Hydrogen at the focus of a hard half spheroid

Let r₁ and r₂ be the distances from z = −3 and z = 3 on the axis. An electron is kept to r₁ + r₂ < 9 and z > 0, with ψ = 0 on the boundary and H = −½∇² − 1/r₂, in atomic units. Enclose E, the lowest level with L_z = 2, in the 3D continuum.

Bounds are rounded outwards (lower ones down, upper ones up), as are the least and greatest ratios before they are added. Gaps come from the printed numbers.

Removing the wall gives E ≥ −1/18. The ball of radius 1.5 about the nucleus fits inside, so a local-energy bound in it gives E ≤ 6.285. The ball of radius 4.5 contains the cavity, so a local-energy bound in it gives E ≥ 0.44876.

With ξ, η = (r₁ ± r₂)/6 and ψ = (x + iy)² f(ξ)g(η), 2r₁r₂(H − ε)ψ/ψ = α(ξ) + β(η), where
  αf = (1 − ξ²)f″ − 6ξf′ − (18εξ² + 6ξ)f,
  βg = (η² − 1)g″ + 6ηg′ + (18εη² − 6η)g.
For positive f and g that vanish at the wall, min α + min β ≥ 0 proves E ≥ ε, and max α + max β ≤ 0 proves E ≤ ε, since (H − ε)ψ/ψ then has one sign (Barta). Put ξ = 1 + ½t in f and η = 1 − t in g, with derivatives in t from now on. When a quotient's numerator and denominator are expanded in t^j(1 − t)^(n − j), it is a weighted mean of the ratios of their coefficients.

At ε = 1.35:
  αf = −(4t + t²)f″ − (12 + 6t)f′ − (30.3 + 27.3t + 6.075t²)f, and a finite α needs f″(1) = −(18/5)f′(1),
  f = (1 − t)(17 − 13t − 2t² + 4t³ − t⁴) = 17 − 30t + 11t² + 6t³ − 5t⁴ + t⁵,
  α = (−155.1 + 117.8t − 13.775t² + 22.375t³ − 16.75t⁴ + 3t⁵ + 6.075t⁶)/(17 − 13t − 2t² + 4t³ − t⁴),
  with ratios −155.1/17 ≈ −9.124, −812.8/89 ≈ −9.133, −1751.275/188 ≈ −9.315, −1956.725/206 ≈ −9.499, −1180.775/124 ≈ −9.522, −360.075/39 ≈ −9.233, −36.375/5 ≈ −7.275.
  βg = −(2t − t²)g″ − (6 − 6t)g′ + (18.3 − 42.6t + 24.3t²)g, and a finite β needs g″(1) = 0,
  g = (1 − t)(3 + 7t + 3t² − 7t³ + 2t⁴) = 3 + 4t − 4t² − 10t³ + 9t⁴ − 2t⁵,
  β = (30.9 + 64.3t + 137.6t² − 449.8t³ + 507.7t⁴ − 255.3t⁵ + 48.6t⁶)/(3 + 7t + 3t² − 7t³ + 2t⁴),
  with ratios 30.9/3 ≈ 10.300, 249.7/25 ≈ 9.988, 922.6/83 ≈ 11.116, 1361.6/135 ≈ 10.086, 1090.4/114 ≈ 9.565, 468/48 ≈ 9.750, 84/8 ≈ 10.500.
Since −9.53 + 9.56 > 0, E ≥ 1.35.

At ε = 1.6:
  αf = −(4t + t²)f″ − (12 + 6t)f′ − (34.8 + 31.8t + 7.2t²)f,
  f = (1 − t)(16 − 11t − 2t² + 2t³) = 16 − 27t + 9t² + 4t³ − 2t⁴,
  α = (−232.8 + 72t + 136.2t² + 1.2t³ − 49.2t⁴ − 14.4t⁵)/(16 − 11t − 2t² + 2t³),
  with ratios −232.8/16 ≈ −14.550, −1092/69 ≈ −15.826, −1903.8/114 ≈ −16.700, −1486.2/90 ≈ −16.513, −514.2/34 ≈ −15.124, −87/5 ≈ −17.400.
  βg = −(2t − t²)g″ − (6 − 6t)g′ + (22.8 − 51.6t + 28.8t²)g,
  g = (1 − t)(1 + 4t + t² − 2t³) = 1 + 3t − 3t² − 3t³ + 2t⁴,
  β = (4.8 + 87.6t − 58.8t² − 54t³ + 132t⁴ − 57.6t⁵)/(1 + 4t + t² − 2t³),
  with ratios 4.8/1 ≈ 4.800, 111.6/9 ≈ 12.400, 339.6/27 ≈ 12.578, 343.2/35 ≈ 9.806, 222/20 ≈ 11.100, 54/4 ≈ 13.500.
Since −14.55 + 13.50 < 0, E ≤ 1.6.

Polynomials fitted to flatten α and β do better, and are checked exactly. Numerical solutions guide the fits and each ε. The ranges are taken at ε ≈ E, and gaps are relative to the rise 1.44 above the free level. Degree 2 gave no enclosure.
degree | range of α | range of β | lower | upper | relative gap | seconds
3 | 3.5 | 3.5 | 1.27 | 1.91 | 0.44 | 0.2
4 | 1.0 | 1.8 | 1.33 | 1.48 | 0.10 | 0.1
6 | 0.0092 | 0.021 | 1.3878 | 1.3893 | 0.0010 | 0.1
8 | 4.7e-5 | 0.0021 | 1.388427 | 1.388526 | 6.9e-5 | 0.1
11 | 4.5e-9 | 1.4e-5 | 1.38847545 | 1.38847612 | 4.7e-7 | 0.2
15 | 2.5e-13 | 3.2e-8 | 1.3884757816 | 1.3884757831 | 1.0e-9 | 0.3
α and β approach the separation constants −10.30 and 10.30 (uncertified).

Scaling the wall and both foci together:
focus's z | lower | upper
2.1 | 3.113024 | 3.113025
2.7 | 1.770854 | 1.770855
3 | 1.388475 | 1.388476
4.2 | 0.613140 | 0.613141